Exactly solvable pieces for the spin-1/2 Heisenberg model on a modulated square lattice, J = (1/2, 3/4, 1, 1/2)

Spins 1/2 sit on an infinite square lattice with a periodic pattern of couplings. Its 2D cell has four sites (A1 to A4), and A3(1,0) is A3 shifted by (1,0) cells. Each cell's eight bonds form four symmetry classes:
class 1, J₁ = 1/2: A1–A3(1,0), A2–A4 (making dimers)
class 2, J₂ = 3/4: A1–A2(0,−1), A3–A4(0,−1) (making dimers)
class 3, J₃ = 1: A1–A3, A2–A4(1,0) (making dimers)
class 4, J₄ = 1/2: A1–A2, A3–A4 (making dimers)
H = Σ J Sᵢ·Sⱼ counts each bond once, with ħ = 1. Bound the ground-state energy per site, e.

Decimal bounds are rounded outwards (lower ones down, upper ones up). Gaps and percentages come from the printed numbers.

Let cₖ be the mean of ⟨S·S⟩ over class k. The classes have 1/2, 1/2, 1/2 and 1/2 bonds per site, so e = (1/4)c₁ + (3/8)c₂ + (1/2)c₃ + (1/4)c₄. An operator inequality on a small piece, averaged over its symmetry copies, constrains c₁, c₂, c₃ and c₄ in any state. Minimizing e under such constraints gives a lower bound. A piece's sites are numbered as listed, and a sum of spins shares its letter with its quantum number.

Single bonds allow −3/4 ≤ c₁, c₂, c₃, c₄ ≤ 1/4, so e ≥ −33/32, with the optimum c = (−3/4, −3/4, −3/4, −3/4).

Stars.
(a) On the two-arm star {A1, A3, A3(1,0)}, K = S₂+S₃ and T = S₁+K give S₁·K = (1/2)T(T+1) − (1/2)K(K+1) − 3/8, with minimum −1 at (K, T) = (1, 1/2) (next 0 at (0, 1/2), then 1/2 at (1, 3/2)). Its bonds 1–3 (class 1) and 1–2 (class 3) give c₁ + c₃ ≥ −1, which the last optimum's −3/2 violates.
(b) On the three-arm star {A1, A2, A3, A2(0,−1)}, K = S₂+S₃+S₄ and T = S₁+K give S₁·K = (1/2)T(T+1) − (1/2)K(K+1) − 3/8, with minimum −5/4 at (K, T) = (3/2, 1) (next −3/4 at (1/2, 0), then 1/4 at (1/2, 1)). Its bonds 1–4 (class 2), 1–3 (class 3) and 1–2 (class 4) give c₂ + c₃ + c₄ ≥ −5/4, which the last optimum's −9/4 violates.
(c) The three-arm star {A1, A3, A2(0,−1), A3(1,0)} has the levels of (b). Its bonds 1–4 (class 1), 1–3 (class 2) and 1–2 (class 3) give c₁ + c₂ + c₃ ≥ −5/4, which the last optimum's −9/4 violates.
By (a), (b) and (c), e = (1/8)(c₁ + c₃) + (1/4)(c₂ + c₃ + c₄) + (1/8)(c₁ + c₂ + c₃) ≥ −1/8 − 5/16 − 5/32 = −19/32, now at c = (−1/4, −1/4, −3/4, −1/4).

Complete multipartite pieces.
(d) On the square {A1, A4, A2, A3} (opposite corners first), K = S₁+S₂, L = S₃+S₄ and T = K+L give K·L = (1/2)T(T+1) − (1/2)L(L+1) − (1/2)K(K+1), with minimum −2 at (K, L, T) = (1, 1, 0) (next −1 at (1, 1, 1)). Its bonds 2–3 (class 1), 1–4 (class 3) and 1–3, 2–4 (class 4) give c₁ + c₃ + 2c₄ ≥ −2, which the last optimum's −3/2 satisfies.
They gain nothing, as c = (−1/4, −1/4, −3/4, −1/4) still satisfies both inequalities kept for these pieces. The other is c₁ + 2c₂ + c₃ ≥ −2, from equal weights on the square {A1, A4(0,−1), A3, A2(0,−1)} (opposite corners first).

Trial states give upper bounds.
Put A2 and A3 down and A1 and A4 up in every cell. Then 2 of 2, 2 of 2, 2 of 2 and 2 of 2 bonds are antiparallel, so c = (−1/4, −1/4, −1/4, −1/4) and e ≤ −11/32 = −0.34375.
On each antiparallel bond, with i up and j down, now apply exp(−2iθ SˣᵢSʸⱼ), and write s = sin θ, u = cos θ. These gates commute, and a partner of spin S shortens a site's mean spin by u^(2S). Summing 2S over a site's partners gives m = 4. With g = uᵐ⁻¹, a gated bond's ⟨S·S⟩ is multiplied by gᵢgⱼ + s(gᵢ + gⱼ):
  c₁ = −(1/4)u⁶ − (1/2)su³
  c₂ = −(1/4)u⁶ − (1/2)su³
  c₃ = −(1/4)u⁶ − (1/2)su³
  c₄ = −(1/4)u⁶ − (1/2)su³
At s = 0.27, c ≈ (−0.31972, −0.31972, −0.31972, −0.31972) and e ≤ −0.4396.
Or isolate the bonds {A1, A3} and {A2, A4(1,0)}, repeated in every cell. Rotation-averaged ground states make all other bonds vanish. So e ≤ (−2 × 3/4)/4 = −3/8 = −0.375.

Each row keeps the pieces above it, except in the last column. Gaps run from the exact fractions above to the −0.4396 of the gated state, relative to its magnitude.
pieces added | inequalities kept for these pieces (the strongest for each left side) | e ≥ | gap | e ≥ from these and single bonds
single bonds | 8 | −1.0313 | 135% | −1.0313
stars | 11 | −0.5938 | 35% | −0.5938
complete multipartite pieces | 2 | −0.5938 | 35% | −0.7813
The last column also rests on:
  for complete multipartite pieces, e = (1/8)c₂ + (1/4)c₃ + (1/8)(c₁ + c₃ + 2c₄) + (1/8)(c₁ + 2c₂ + c₃) ≥ −3/32 − 3/16 − 1/4 − 1/4 = −25/32
Of the inequalities kept in all rows together, eight aren't printed above, as no bound in the table needs them.

So −0.5938 ≤ e ≤ −0.4396. The gated state leaves slack 0.3606 in (a), 0.2908 in (b) and 0.2908 in (c). Multiplied by 1/8, 1/4 and 1/8, that is 29%, 47% and 24% of the gap of 0.1542.

Varying J₂ alone also uses:
  c₃ + c₄ ≥ −1, from equal weights on the two-arm star {A1, A2, A3}
The bound is then a broken line:
J₂ | optimal c | e ≥
0 to 1 | (−1/4, −1/4, −3/4, −1/4) | −1/2 − (1/8)J₂
1 to 2 | (−1/4, −3/4, −1/4, −1/4) | −1/4 − (3/8)J₂